Stability against breakup of a biexciton with hole masses 2 and 1 and electron masses 10 and 1

Four point charges move in continuous three-dimensional space, with H = Σ pᵢ²/2mᵢ + Σᵢ<ⱼ qᵢqⱼ/rᵢⱼ and ħ = 1. Particles 1 to 4 have charges −1, +1, +1, −1 and masses 10, 2, 1, 1. E is the bottom of the spectrum, at zero total momentum. Labels such as 12 name groups of particles. Is there a bound state, and by how much?

All bounds are rounded outwards (lower ones down, upper ones up). Percentages come from the printed numbers and, except the first trial function's, are rounded down.

By the HVZ theorem the continuum starts at the lowest breakup into two fragments. A trial energy proves binding only against lower bounds on those. A fragment with no attraction counts as 0, and a pair with attraction −g/r and ν = 1/mᵢ + 1/mⱼ has −g²/(2ν). Triples are bounded below by a verified local energy (Barta) or by their pairs. Upper bounds come from Gaussians or from their own breakups. Rounded outwards:
12: g = 1, ν = 0.6, energy [−0.833334, −0.833333]
13: g = 1, ν = 1.1, energy [−0.454546, −0.454545]
24: g = 1, ν = 1.5, energy [−0.333334, −0.333333]
34: g = 1, ν = 2, energy −0.25
123: [−0.834810, −0.833333], not shown to be below its pair 12
124: [−0.834750, −0.833333], not shown to be below its pair 12
134: [−0.455260, −0.454545], not shown to be below its pair 13
234: [−0.333953, −0.333333], not shown to be below its pair 24

The breakups are:
fragments | their charges | energy
12 + 34 | 0, 0 | [−1.083334, −1.083333]
124 + 3 | −1, +1 | [−0.834750, −0.833333]
123 + 4 | +1, −1 | [−0.834810, −0.833333]
13 + 24 | 0, 0 | [−0.787880, −0.787878]
134 + 2 | −1, +1 | [−0.455260, −0.454545]
234 + 1 | +1, −1 | [−0.333953, −0.333333]
14 + 23 | −2, +2 | 0
The lowest is 12 + 34.

A first trial function is exp(−Σ aᵢⱼrᵢⱼ²), with a₁₂ = 0.79, a₁₃ = 0.0016, a₂₄ = 8.5×10⁻⁴, a₃₄ = 0.070 and the rest zero. Its kinetic energy is (3/2)Σaν ≈ (3/2)(0.79 × 0.6 + 0.0016 × 1.1 + 8.5×10⁻⁴ × 1.5 + 0.070 × 2) ≈ 0.926. Each ⟨1/r⟩ is √(8/(πΩ)), where Ω is the pair's resistance in a network of conductances aᵢⱼ: Ω₁₂ = 1.265, Ω₁₃ = 410.0, Ω₁₄ = 414.4, Ω₂₃ = 410.4, Ω₂₄ = 414.7, Ω₃₄ = 14.17. The potential energy is −1.419 − 0.07881 + 0.07839 + 0.07877 − 0.07836 − 0.4239 ≈ −1.843. The total, about −0.917, is 15% short of −1.083334.

Sums of such Gaussians, with every aᵢⱼ locally optimized as a random search adds terms, under a growing cap on their widths, give in ball arithmetic the upper bounds U. Margins are relative, and rounded down.
Gaussians | U | margin below −1.083334 | seconds
1 | −0.9167 | −15.4% | 0.04
3 | −1.0476 | −3.30% | 0.2
8 | −1.0791 | −0.391% | 0.6
20 | −1.082732 | −0.0556% | 1.4
60 | −1.083223 | −0.0103% | 3.2
200 | −1.083281 | −0.00490% | 11
With one Gaussian, this search didn't improve on the function above.

The best U stays 5.2×10⁻⁵ above the fragments' upper bound, with ⟨r₂₃⟩ = 110 in the last trial state. So no binding is found, though these bounds don't exclude it. A separate splitting of H into triples gives E ≥ −1.1430, so the binding energy is at most 0.0597.